Raising a lower bound with batches of operators: two C–O π bonds and two lone pairs of Ni(CO)₄

Ni(CO)₄, tetrahedral at the metal. Bond lengths in Å: C6–O7 1.15. We keep 8 electrons in 6 localized RHF/6-31G orbitals, and freeze the other 76. Filled in the mean field: 1 = sp(C4), 2 = sp(C6), 3 = π(C6–O7), 4 = π′(C6–O7). Empty: 5 = π*(C6–O7), 6 = π*′(C6–O7).

Let a_p and b_p remove an up and a down electron from orbital p, and E_pq = a_p†a_q + b_p†b_q. Then H = Σ h_pq E_pq + ½ Σ (pq|rs) (E_pq E_rs − δ_qr E_ps) is defined by these rounded integrals, with h_pq = h_qp and (pq|rs) = (qp|rs) = (rs|pq). Any others are set to zero. That can drop small repulsion integrals, apart from their mean field, which we add to h. With that and the rounding, this H is only a model of the active space. Energies are in millihartree.
h11 = −2455, h22 = −3207, h33 = −3440, h44 = −3440, h55 = −2954, h66 = −2952, h12 = −61, h13 = 11, h14 = 12, h15 = 56, h16 = 60, h23 = 10, h24 = 11, h25 = 19, h26 = 20, h35 = 90, h46 = 89, h56 = −9
(11|11) = 620, (11|22) = 241, (11|33) = 161, (11|44) = 161, (11|55) = 208, (11|66) = 209, (22|22) = 620, (22|33) = 358, (22|44) = 358, (22|55) = 490, (22|66) = 490, (33|33) = 637, (33|44) = 583, (33|55) = 499, (33|66) = 467, (44|44) = 637, (44|55) = 467, (44|66) = 499, (55|55) = 537, (55|66) = 494, (66|66) = 537
(12|12) = 4, (16|16) = 4, (23|23) = 18, (24|24) = 18, (25|25) = 64, (26|26) = 64, (34|34) = 27, (35|35) = 137, (36|36) = 13, (45|45) = 13, (46|46) = 137, (56|56) = 21
(11|12) = 5, (11|15) = 27, (11|16) = 29, (11|23) = −5, (11|24) = −5, (11|25) = −9, (11|26) = −10, (11|35) = 26, (11|46) = 26, (11|56) = 4, (22|12) = 5, (22|13) = −6, (22|14) = −7, (22|15) = −15, (22|16) = −16, (22|35) = 102, (22|46) = 102, (33|13) = 5, (33|14) = 4, (33|15) = −17, (33|16) = −17, (33|35) = −119, (33|46) = −101, (44|13) = 4, (44|14) = 5, (44|15) = −16, (44|16) = −19, (44|35) = −101, (44|46) = −119, (55|15) = −17, (55|16) = −16, (55|35) = 23, (55|46) = 16, (66|15) = −15, (66|16) = −18, (66|35) = 16, (66|46) = 23
(12|25) = −6, (12|26) = −6, (13|35) = −7, (13|46) = −5, (14|35) = −6, (14|46) = −7, (23|25) = 32, (24|26) = 32, (34|36) = −9, (34|45) = −9, (34|56) = 16, (35|46) = 111, (36|45) = 13, (36|56) = 4, (45|56) = 4

E₀ is the lowest energy of this finite-basis H for 8 electrons with total spin 0. ⟨H⟩ is linear in the moments γ_pq = ⟨E_pq⟩ and Γ(pq|rs) = ⟨E_pq E_rs⟩ − δ_qr γ_ps, the spin-free one- and two-electron reduced density matrices (RDMs). As H is real, we can take the state to be real, with γ_pq = γ_qp and Γ(pq|rs) = Γ(rs|pq) = Γ(qp|sr). Minimizing ⟨H⟩ over all values of the moments that meet a chosen set of necessary conditions is a semidefinite program, and gives a lower bound (the variational 2-RDM method, or bootstrap).

Our operators are the excitations E_pq, the triplet excitations M_pq = √6 b_p†a_q, the singlet pairs S_pq = b_q a_p + b_p a_q, the triplet pairs T_pq = √6 a_q a_p, the hole pairs S† and T†, and c_p = √2 a_p and c†. The square roots only clear fractions. Averaging a state over all directions of its spin leaves γ and Γ unchanged, so we always do so, for trial states too. Then γ and Γ determine the averages of our operators' products.

The N-representability conditions that we impose are:
- Sum rules, two for the number of electrons and one for the total spin: Σ γ_pp = 8, Σ_r Γ(pq|rr) = 7γ_pq and Σ_r Γ(pr|rq) = −2γ_pq.
- Box bounds: 0 ≤ γ_pp ≤ 2, 0 ≤ Γ(pp|qq) ≤ 4, and any other γ is within ±1 and Γ within ±2.
- ⟨A†A⟩ ≥ 0 for each single operator A above.
- The square O†O has ⟨O†O⟩ ≥ 0 for every real combination O of the operators in a chosen basis, so that their moment matrix ⟨A†B⟩ is positive semidefinite. It has a block for each type of operator, and the constant 1 counts as type E. Complete blocks give the P (S, T), Q (S†, T†) and G (E, M) conditions.

This H is small enough to diagonalize, so we do that first. To make a trial state, we take the main kets of the exact lowest state, and optimize and round their amplitudes. This trial state, which we don't normalize, gives an upper bound. In its kets, pq creates the singlet pair a_p†b_q† + a_q†b_p†, and pp creates a_p†b_p†.
ψ = 200|11 22 33 44⟩ − 22|11 22 33 66⟩ − 22|11 22 44 55⟩ − 13|11 22 35 46⟩ − 11|11 33 44 55⟩ − 10|11 33 44 66⟩ + 6|11 22 33 46⟩ + 5|11 22 35 44⟩ + 5|11 22 46 55⟩ + 4|11 22 35 66⟩ + 3|11 22 34 56⟩ + 2|11 22 55 66⟩ − 2|11 33 46 55⟩
Its energy is U ≈ −15324.472, and its correlation energy, counted from its first ket, is 68. The orbitals hold 2.00, 1.99, 1.95, 1.95, 0.05 and 0.05 electrons, each rounded separately. By the gap we mean U minus the lower bound, and by a gain or loss a rise or fall of the lower bound. We also solve with complete blocks beforehand, and use that bound and E₀ to judge our progress and decide when to stop.

We start from 21 operators, and add 41 by a quick search that, after each solve, takes the candidate with the highest estimated gain per operator. That gives this basis:
Complete blocks: S
Block E: E13, E15, E36, E43, E56
Block M: M11, M12, M14, M15, M16, M21, M22, M31, M32, M33, M35, M44, M46
Block S†: S15†, S16†, S22†, S33†, S35†, S44†, S46†, S55†, S66†
Block T†: all but T25†, T35† and T46†
Block c†: c1†, c2†
The bound is then −15561.2.

For a large molecule, one solve for each operator is too slow, so here we add batches of up to 6. A candidate is an operator or small group that would give its block a negative eigenvalue at the minimizer, and its square is that of the lowest eigenvector. In each round we shortlist up to 80 candidates, by cheap estimates that use ψ. Choices are made before rounding, and ties or very near ties are broken arbitrarily. Gains, losses and computed bounds follow from the rounded gaps, so a very small gain or loss shows as zero. Moments, matrix entries, weights and other diagnostics are each rounded from unrounded values, so they can disagree in the last digits, or show as zero when small. Numbers are computed in floating point unless they are called proved. Proved bounds are rounded outwards, and the windows between them come from the printed numbers, as do percentages. By the minimizer we mean the optimal moments, taken near their analytic centre if they aren't unique.

If a square averages to −v at the minimizer, forcing it up to zero should raise the bound by about kv²/2, where k is its stiffness. A new operator often gains more than that, since it allows other squares too. One extra solve gives the stiffness of every square: 1/k = gᵀ(∇²Φ)⁻¹g, where g is the gradient of that average with respect to the independent moments, and Φ = −μ Σ log det is the interior-point solver's barrier, summed over the blocks and scalar inequalities, at the central path's point with μ = gap/200.

Candidates can overlap, if they push the minimizer the same way. With C_ij = g_iᵀ(∇²Φ)⁻¹g_j, the overlap of two is C_ij/√(C_ii C_jj), and a batch's joint estimate is the maximum of w·v − wᵀCw/2 over weights w ≥ 0. We fill batches in several ways: by violation per operator, by estimate per operator, by whatever adds most to the joint estimate per operator, and by estimate within each of the two most promising blocks, if that gives a full batch that is new. To offset the factors √6, we divide the violations in blocks M, T and T† by 3 before comparing them. We then solve again for each batch and keep the best. The gains of single candidates and pairs are shown only for comparison, and the pairs are mostly those with the lowest and highest overlaps.

The dual solution is a certificate: it writes ⟨H⟩ as the bound plus nonnegative terms, such as weighted squares. A term's slack is its value in ψ, so the slacks add up to the gap and show where the bound, or ψ, falls short. In a tight certificate, an operator's square can therefore have a large weight only if the operator nearly annihilates ψ. A certificate's split into squares isn't unique, so squares that we quote in different places can come from different splits.

Round 1. The gap is 236.7.
Slack in each block or other part of the certificate, leaving out any that rounds to zero: box bounds 1, single operators 3, E 2, M 9, S 139, S† 21, T† 62.
Terms with most slack, taking at most one from each block: the square of S34 − S36 − 0.93 S45 + 0.85 S56 + … with weight 69 has 113; the square of T34† + 0.53 T45† − 0.47 T36† + 0.26 T56† + … with weight 190 has 62.
The candidates in any of the batches:
add | lowest eigenvector of the enlarged matrix | eigenvalue −v | eigenvector's square in ψ | k | kv²/2 | gain
E21, E41 | 0.7 E21 − 0.7 E41 − 0.1 E43 − 0.04 E15 + … | −0.85 | 0.028 | 14 | 5.1 | 1.8
M25 | 0.7 M25 + 0.5 M33 + 0.4 M46 − 0.3 M22 + … | −0.47 | 0.035 | 4.9 | 0.5 | 0.2
M36 | 0.7 M36 + 0.4 M14 − 0.4 M12 − 0.3 M32 + … | −1.4 | 0.03 | 2.0 | 2.0 | 1.3
M41 | 0.7 M41 + 0.6 M14 − 0.3 M21 + 0.3 M31 + … | −5.8 | 0.09 | 0.36 | 6.1 | 4.3
M42 | 0.7 M42 − 0.6 M22 + 0.4 M44 − 0.05 M15 + … | −4.0 | 0.08 | 0.29 | 2.3 | 1.0
M43 | 0.7 M43 + 0.4 M33 − 0.3 M44 + 0.3 M11 + … | −3.2 | 0.08 | 0.41 | 2.1 | 0.8
M55 | 0.6 M55 + 0.5 M44 − 0.4 M46 − 0.4 M33 + … | −0.28 | 0.12 | 49 | 1.9 | 10.4
M66 | 0.6 M66 + 0.6 M33 − 0.4 M44 + 0.3 M31 + … | −0.29 | 0.14 | 40 | 1.7 | 10.4
S11† | 0.7 S11† − 0.7 S44† + … | −3.1 | 0.04 | 0.57 | 2.7 | 2.2
S24† | 0.7 S24† − 0.7 S44† + 0.2 S22† − 0.1 S66† + … | −1.7 | 0.02 | 0.94 | 1.4 | 0.7
S26† | 0.7 S26† − 0.6 S46† − 0.3 S22† + 0.2 S44† + … | −1.1 | 0.03 | 6.7 | 4.1 | 1.6
S34† | 0.7 S34† + 0.6 S44† − 0.3 S16† − 0.2 S22† + … | −1.2 | 0.03 | 1.5 | 1.1 | 2.3
c4† | 0.7 c2† − 0.7 c4† + 0.06 c1† | −0.84 | 0.028 | 16 | 5.6 | 1.9
Some pairs of them:
one | other | overlap | gain from both
E21, E41 | c4† | 0.94 | 2.2
M25 | M66 | −0.02 | 10.8
M41 | S11† | 0.93 | 5.1
M43 | M66 | 0.00 | 11.0
The batches:
filled by | candidates | sum of estimates | joint estimate | gain
most violated | S11†; M41; S24†; M42; S34†; S26† | 17.7 | 11 | 12.5
highest estimates | M41; c4†; S26†; S11†; E21, E41 | 23.6 | 10 | 5.5
best joint estimate | M41; c4†; M55; M43; M36; M25 | 18.2 | 15 | 17.2
block M only | M41; M42; M43; M55; M36; M66 | 16.1 | 13 | 16.6
We keep M25, M36, M41, M43, M55 and c4†. Since M41 puts an electron into the nearly full π′(C6–O7), it nearly annihilates ψ, and its square averages to only 0.14 there. The new certificate has M41 in the square of M44 + 0.94 M11 + 0.66 M35 + 0.34 M33 − 0.07 M41 + …, with weight 36, and its cross terms with M41 supply 1.6 of the coefficient 8 of Γ(14|33) in ⟨H⟩.

Round 2. The gap is 219.5.
The candidates in any of the batches:
add | eigenvector | −v | in ψ | k | kv²/2 | gain
E34 | 0.8 E34 − 0.4 E15 − 0.3 E13 − 0.3 E36 + … | −0.056 | 0.043 | 2.7 | <0.1 | 1.2
E54 | 0.7 E56 + 0.7 E36 − 0.2 E54 + 0.08 E13 + … | −0.078 | 0.083 | 410 | 1.2 | 2.3
M23 | 0.7 M23 − 0.5 M25 + 0.3 M36 − 0.2 M43 + … | −1.0 | 0.03 | 4.0 | 2.0 | 11.3
M24 | 0.7 M24 − 0.5 M41 + 0.4 M32 − 0.1 M12 + … | −4.0 | 0.08 | 0.29 | 2.3 | 0.1
M34 | 0.7 M34 + 0.5 M36 + 0.3 M16 − 0.3 M32 + … | −0.59 | 0.047 | 5.8 | 1.0 | 6.5
M42 | 0.7 M42 − 0.7 M14 + 0.2 M25 − 0.2 M21 + … | −3.5 | 0.07 | 0.29 | 1.8 | 0.1
M45 | 0.7 M45 + 0.6 M43 − 0.4 M22 + 0.2 M44 + … | −0.67 | 0.034 | 2.7 | 0.6 | 9.5
M54 | 0.8 M36 − 0.3 M54 − 0.3 M16 + 0.2 M44 + … | −0.53 | 0.37 | 18 | 2.5 | 12.8
S12† | 0.7 S12† + 0.7 S44† + 0.07 S46† + 0.04 S66† + … | −2.2 | 0.01 | 0.59 | 1.4 | 0.8
S13† | 0.7 S13† + 0.5 S33† + 0.4 S22† − 0.2 S46† + … | −0.20 | 0.008 | 49 | 1.0 | 2.0
S14† | 0.7 S14† + 0.7 S22† − 0.1 S46† − 0.09 S33† + … | −0.56 | 0.004 | 0.80 | 0.1 | 0.6
S25† | 0.7 S25† − 0.6 S33† − 0.2 S55† + 0.2 S44† + … | −0.41 | 0.10 | 8.1 | 0.7 | 0.5
S26† | 0.7 S26† − 0.6 S33† + 0.1 S22† − 0.1 S55† + … | −0.41 | 0.044 | 3.6 | 0.3 | 0.1
S34† | 0.7 S22† − 0.7 S34† + 0.05 S15† + 0.05 S35† + … | −1.5 | 0.01 | 0.79 | 0.9 | 1.0
S45† | 0.7 S22† − 0.7 S45† + 0.1 S44† + 0.09 S55† + … | −0.79 | 0.022 | 1.9 | 0.6 | 0.3
Some pairs of them:
one | other | overlap | gain from both
E34 | E54 | −0.59 | 4.8
E34 | S45† | 0.00 | 1.4
M24 | M42 | 0.90 | 0.2
M42 | S12† | 0.95 | 0.9
The batches:
filled by | candidates | sum of estimates | joint estimate | gain
most violated | S12†; S34†; M24; M42; S45†; S14† | 7.1 | 2.5 | 16.9
highest estimates | M54; M24; M23; M42; S12†; E54 | 11.2 | 8.4 | 32.0
best joint estimate | M54; M24; M23; E54; E34; S13† | 9.0 | 10 | 32.3
block M only | M54; M24; M23; M42; M34; M45 | 10.2 | 7.6 | 38.7
block S† only | S12†; S13†; S34†; S25†; S45†; S26† | 4.9 | 4.2 | 19.2
We keep M23, M24, M34, M42, M45 and M54.

Round 3. The gap is 180.8.
The off-diagonal moments that lower the minimizer's energy most, relative to ψ, are Γ(35|46) = −1.02 (−0.27 in ψ; coefficient 222 in ⟨H⟩, counting every term with this moment), Γ(33|46) = 0.49 (0.09 in ψ; coefficient −202 in ⟨H⟩) and Γ(35|44) = 0.44 (0.07 in ψ; coefficient −202 in ⟨H⟩).
The candidates in any of the batches:
add | eigenvector | −v | in ψ | k | kv²/2 | gain
E26 | 0.7 E43 − 0.7 E26 + 0.05 E15 + … | −0.26 | 0.024 | 7.6 | 0.3 | 0.0
E31 | 0.8 E13 + 0.6 E31 + … | −0.57 | 0.020 | 1.8 | 0.3 | 0.0
E35, E46, E53, E64 | 0.6 E35 + 0.6 E46 + 0.4 E53 + 0.4 E64 + … | −0.72 | 0.23 | 360 | 93 | 94.1
M13 | 0.8 M13 − 0.6 M31 + 0.09 M25 + 0.06 M23 + … | −1.7 | 0.06 | 0.20 | 0.3 | 0.5
M26 | 0.7 M26 − 0.5 M43 − 0.4 M41 − 0.3 M24 + … | −0.94 | 0.049 | 1.2 | 0.5 | 10.1
M52 | 0.7 M23 − 0.5 M25 + 0.2 M12 + 0.07 M52 + … | −0.023 | 0.025 | 860 | 0.2 | 1.0
M53 | 0.7 M35 + 0.5 M44 − 0.3 M53 + 0.2 M55 + … | −0.17 | 0.21 | 210 | 3.0 | 10.9
M63 | 0.9 M45 + 0.3 M43 − 0.2 M63 − 0.1 M15 + … | −0.11 | 0.16 | 200 | 1.2 | 3.9
M64 | 0.6 M46 − 0.5 M44 − 0.4 M22 − 0.2 M64 + … | −0.13 | 0.14 | 250 | 2.1 | 7.3
S11† | 0.7 S11† + 0.7 S33† − 0.07 S35† + 0.06 S55† + … | −1.2 | 0.01 | 0.48 | 0.3 | 0.4
S12† | 0.7 S12† + 0.6 S46† + 0.2 S66† + 0.2 S35† + … | −0.33 | 0.10 | 6.4 | 0.3 | 0.1
S13† | 0.7 S13† + 0.5 S33† − 0.4 S35† − 0.3 S22† + … | −0.020 | 0.022 | 120 | <0.1 | 0.0
T46† | 0.7 T46† − 0.5 T12† + 0.5 T23† − 0.08 T45† + … | −1.2 | <0.01 | 0.92 | 0.7 | 0.1
Some pairs of them:
one | other | overlap | gain from both
E31 | S11† | 1.00 | 0.4
M13 | S11† | 1.00 | 0.9
M52 | S11† | 0.00 | 1.4
M63 | M64 | −0.17 | 12.7
The batches:
filled by | candidates | sum of estimates | joint estimate | gain
most violated | S11†; M13; E31; T46†; S12†; M26 | 2.4 | 1.0 | 11.3
highest estimates | E35, E46, E53, E64; M53; M64 | 98.1 | 97 | 99.4
best joint estimate | E35, E46, E53, E64; M53; S13† | 96.0 | 97 | 97.7
block E only | E35, E46, E53, E64; E31; E26 | 93.6 | 92 | 94.1
block M only | M53; M64; M63; M26; M13; M52 | 7.3 | 8.2 | 29.6
We keep E35, E46, E53, E64, M53 and M64. The new certificate has E64 in the square of E35 + 0.64 E46 + 0.41 E64 + 0.38 E53 + …, with weight 117, and its cross terms with E64 supply 96 of the coefficient 222 of Γ(35|46) in ⟨H⟩.

Round 4. The gap is 81.4.
Terms with most slack: the square of S45 + 0.75 S36 − 0.57 S34 − 0.43 S56 + … with weight 43 has 24; the square of E35 + 0.64 E46 + 0.41 E64 + 0.38 E53 + … with weight 117 has 23.
The candidates in any of the batches:
add | eigenvector | −v | in ψ | k | kv²/2 | gain
1 | 0.7 E35 + 0.5 E46 + 0.3 E64 − 0.2 + … | −0.065 | 0.15 | 1400 | 3.0 | 5.0
E11 | 0.7 E35 + 0.5 E46 + 0.3 E64 − 0.1 E11 + … | −0.067 | 0.16 | 1100 | 2.5 | 4.9
E16 | 0.7 E16 − 0.4 E35 − 0.3 E46 − 0.2 E53 + … | −0.067 | 0.060 | 120 | 0.3 | 0.4
E22, E33 | 0.5 E46 − 0.5 E33 + 0.4 E35 + 0.4 E22 + … | −0.51 | 0.10 | 320 | 42 | 63.8
E22, E44 | 0.5 E44 − 0.5 E35 − 0.4 E22 − 0.4 E46 + … | −0.62 | 0.11 | 160 | 31 | 64.6
E31 | 0.8 E13 + 0.6 E31 − 0.2 E43 + … | −0.27 | 0.019 | 0.90 | <0.1 | 0.0
E44 | 0.7 E35 + 0.5 E46 + 0.3 E53 − 0.2 E44 + … | −0.20 | 0.28 | 370 | 7.4 | 14.8
E55 | 0.8 E35 + 0.5 E46 + 0.3 E64 + 0.03 E55 + … | −0.00040 | 0.11 | 30000 | <0.1 | 0.0
M13 | 0.8 M13 − 0.6 M31 + 0.2 M34 + 0.1 M45 + … | −0.92 | 0.060 | 0.11 | <0.1 | 1.5
M26 | 0.6 M26 − 0.6 M24 + 0.3 M43 − 0.2 M44 + … | −0.70 | 0.043 | 2.0 | 0.5 | 12.9
M51 | 0.9 M15 + 0.3 M51 + 0.2 M31 + 0.09 M36 + … | −0.35 | 0.38 | 1.7 | 0.1 | 0.4
M52 | 0.6 M23 − 0.5 M25 + 0.4 M36 + 0.1 M52 + … | −0.053 | 0.065 | 96 | 0.1 | 1.4
M56 | 0.8 M56 + 0.4 M22 + 0.3 M12 − 0.2 M46 + … | −0.41 | 0.067 | 1.6 | 0.1 | 0.5
M61 | M16 − 0.1 M61 + 0.1 M15 − 0.1 M41 + … | −0.11 | 0.12 | 32 | 0.2 | 0.6
M63 | 0.6 M45 − 0.5 M15 + 0.3 M23 − 0.1 M63 + … | −0.058 | 0.070 | 60 | 0.1 | 0.5
S11† | 0.8 S11† + 0.6 S33† − 0.2 S35† − 0.1 S55† + … | −0.68 | 0.14 | 0.24 | 0.1 | 1.1
S36† | 0.8 S16† − 0.4 S36† + 0.2 S22† − 0.1 S46† + … | −0.026 | 0.015 | 140 | <0.1 | 0.3
Some pairs of them:
one | other | overlap | gain from both
E11 | E22, E33 | 0.21 | 64.9
E22, E33 | E55 | −0.32 | 64.3
E31 | M13 | 1.00 | 1.5
E31 | S11† | 0.99 | 1.1
The batches:
filled by | candidates | sum of estimates | joint estimate | gain
most violated | S11†; E22, E44; M13; E31; M26 | 31.6 | 31 | 65.8
highest estimates | E22, E33; E44; 1; E11; M26 | 55.4 | 43 | 73.7
best joint estimate | E22, E33; E55; M61; S36†; E44 | 49.6 | 50 | 72.3
block E only | E22, E33; E44; 1; E11; E16 | 55.2 | 43 | 73.7
block M only | M26; M61; M52; M56; M63; M51 | 1.1 | 1.2 | 18.9
We keep the constant, E11, E16, E22, E33 and E44. The new certificate has E11 in the square of E15 + 0.75 E16 + 0.64 E11 − 0.91 + …, with weight 54.

Round 5. The gap is 7.66.
Terms with most slack: the square of E46 + 0.98 E35 − 0.44 E44 + 0.73 + … with weight 175 has 1.7; the square of M22 + 0.29 M33 + 0.25 M44 − 0.17 M11 + … with weight 127 has 1.0.
The candidates in any of the batches:
add | eigenvector | −v | in ψ | k | kv²/2 | gain
E31 | 0.7 E13 − 0.7 E31 + … | −1.8 | 0.02 | 0.23 | 0.37 | 0.22
E41 | 0.6 E35 + 0.5 E46 − 0.3 E44 − 0.1 E41 + … | −0.00054 | 0.0040 | 51000 | 0.01 | 0.06
E42 | 0.6 E42 − 0.6 E46 + 0.4 E16 − 0.4 E36 + … | −0.080 | 0.020 | 0.37 | <0.01 | 0.00
E45 | 0.7 E45 + 0.6 E36 − 0.3 E46 − 0.05 E56 + … | −0.059 | 0.0060 | 110 | 0.19 | 0.22
E51 | E15 + 0.1 E51 + 0.04 E36 − 0.03 E44 + … | −0.024 | 0.024 | 230 | 0.07 | 0.18
E61 | E16 + 0.06 E11 + 0.06 E61 − 0.06 + … | −0.0062 | 0.0067 | 6900 | 0.13 | 0.35
E63 | E36 + 0.1 E43 + 0.1 E15 + 0.06 E63 + … | −0.0045 | 0.012 | 3100 | 0.03 | 0.05
E65 | 0.7 E43 + 0.6 E65 − 0.3 E56 − 0.1 E35 + … | −0.024 | 0.0053 | 1600 | 0.46 | 1.08
M13 | 0.7 M13 + 0.7 M31 + … | −5.4 | 0.07 | 0.025 | 0.36 | 0.27
M51 | M15 − 0.1 M51 + 0.08 M21 + 0.04 M43 + … | −0.073 | 0.073 | 25 | 0.07 | 0.18
M52 | 0.6 M25 + 0.5 M22 − 0.3 M36 − 0.05 M52 + … | −0.011 | 0.016 | 120 | 0.01 | 0.07
M61 | M16 + 0.2 M21 − 0.1 M11 − 0.06 M61 + … | −0.020 | 0.022 | 600 | 0.12 | 0.37
M62 | 0.8 M22 + 0.3 M14 + 0.2 M33 − 0.05 M62 + … | −0.012 | 0.016 | 38 | <0.01 | 0.01
M63 | 0.7 M45 + 0.6 M36 + 0.3 M23 − 0.1 M63 + … | −0.059 | 0.030 | 170 | 0.30 | 0.93
S11† | 0.7 S11† − 0.7 S33† + … | −3.6 | 0.02 | 0.057 | 0.37 | 0.41
S25† | 0.7 S25† − 0.7 S16† − 0.1 S44† − 0.1 S22† + … | −0.040 | 0.0043 | 22 | 0.02 | 0.03
T46† | 0.7 T46† − 0.5 T24† − 0.3 T12† − 0.3 T23† + … | −0.17 | 0.002 | 0.16 | <0.01 | 0.04
Some pairs of them:
one | other | overlap | gain from both
E31 | M13 | 1.00 | 0.28
E41 | E45 | −0.10 | 0.28
E41 | M51 | −0.02 | 0.23
M13 | S11† | 1.00 | 0.46
The batches:
filled by | candidates | sum of estimates | joint estimate | gain
most violated | S11†; E31; M13; E42; E45; T46† | 1.29 | 0.56 | 0.73
highest estimates | E65; S11†; M13; E31; M63; E45 | 2.05 | 0.87 | 1.73
best joint estimate | E65; S11†; E61; M63; S25†; E41 | 1.29 | 1.0 | 1.81
block E only | E65; E31; E45; E61; E51; E63 | 1.25 | 0.88 | 1.57
block M only | M13; M63; M61; M51; M52; M62 | 0.86 | 0.60 | 1.44
We keep E41, E61, E65, M63, S11† and S25†.

With 30 operators added, the bound is −15330.32 and the gap is 5.85. We stop here, because none of the batches that we try next would close even a twentieth of the gap.

To judge what completing one block would gain, we can add up kv²/2 over the negative eigenvectors that it would have at the last minimizer:
block | lowest eigenvalue | Σ kv²/2 | gain
E | −0.23 | 0.01 | 0.64
M | −0.32 | 0.02 | 0.15
S† | −0.10 | 0.02 | 0.85
T | −0.021 | <0.01 | 0.01
T† | −0.37 | 0.01 | 0.05
Completing every block, which gives all of P, Q and G, would leave a gap of 3.89. Adding the T1 and T2 conditions as well, ⟨O†O + OO†⟩ ≥ 0 for every cubic O, would leave 1.155.

Call an orbital full if it holds over 1.5 electrons in ψ, empty if under 0.5, and otherwise half-full. This is what the bound loses when a whole class of operators is taken out of the basis, leaving aside the constant and any linear operators:
block | takes electrons from | puts them into | operators | loss
E | full | full | 7 | 68.2
E | empty | full | 5 | 151.1
E | full | empty | 3 | 148.7
E | empty | empty | 2 | 0.39
M | full | full | 15 | 50.5
M | empty | full | 7 | 26.1
M | full | empty | 4 | 5.07
M | empty | empty | 1 | 0.21
S | full, full | – | 10 | 1.47
S | empty, full | – | 8 | 0.82
S | empty, empty | – | 3 | 2.88
S† | – | full, full | 4 | 31.7
S† | – | empty, full | 5 | 15.40
S† | – | empty, empty | 2 | 19.11
T† | – | full, full | 6 | 11.68
T† | – | empty, full | 5 | 10.66
T† | – | empty, empty | 1 | 1.37

The sum-of-squares certificate for the conditions that we chose, rounded to rational numbers and verified in exact arithmetic, proves E₀ ≥ −15330.32. These are some of its main squares:
weight | operator | slack
213 | S22† + 0.07 S35† + 0.07 S46† + 0.07 S55† + … | 0.5
197 | E35 + 0.79 E46 − 0.38 E44 + 0.58 + … | 1.5
98 | T34† + 0.09 T45† − 0.08 T36† + 0.06 T56† + … | 0.1
68 | E46 − 0.28 E33 + 0.17 E22 + 0.58 + … | 0.2
36 | M35 + 0.73 M46 + 0.5 M33 + 0.41 M44 + … | 0.3
30 | T36† + 0.97 T45† − 0.08 T16† − 0.03 T14† + … | 0.3
To see why S22† and S55† go together, note that S22†|11 33 44 55⟩ = S55†|11 22 33 44⟩. These kets have amplitudes −11 and 200 in ψ, so they cancel in S22† + 0.055 S55†. Its square averages to 0.010 in ψ, against 0.022 for S22† alone.
Since E35 puts an electron into the nearly full π(C6–O7), it nearly annihilates ψ, and its square averages to only 0.069 there.
Note that T34†|11 22 35 46⟩ = T56†|11 22 33 44⟩. These kets have amplitudes −13 and 200 in ψ, so they cancel in T34† + 0.065 T56†. Its square averages to 0.0069 in ψ, against 0.030 for T34† alone.

With the trial state, we have proved −15330.32 ≤ E₀ ≤ −15324.47, a window of 5.85, or 8.6% of ψ's correlation energy. Our earlier diagonalization gave E₀ ≈ −15325.43, so the lower bound is off by 4.89 and the upper by 0.96.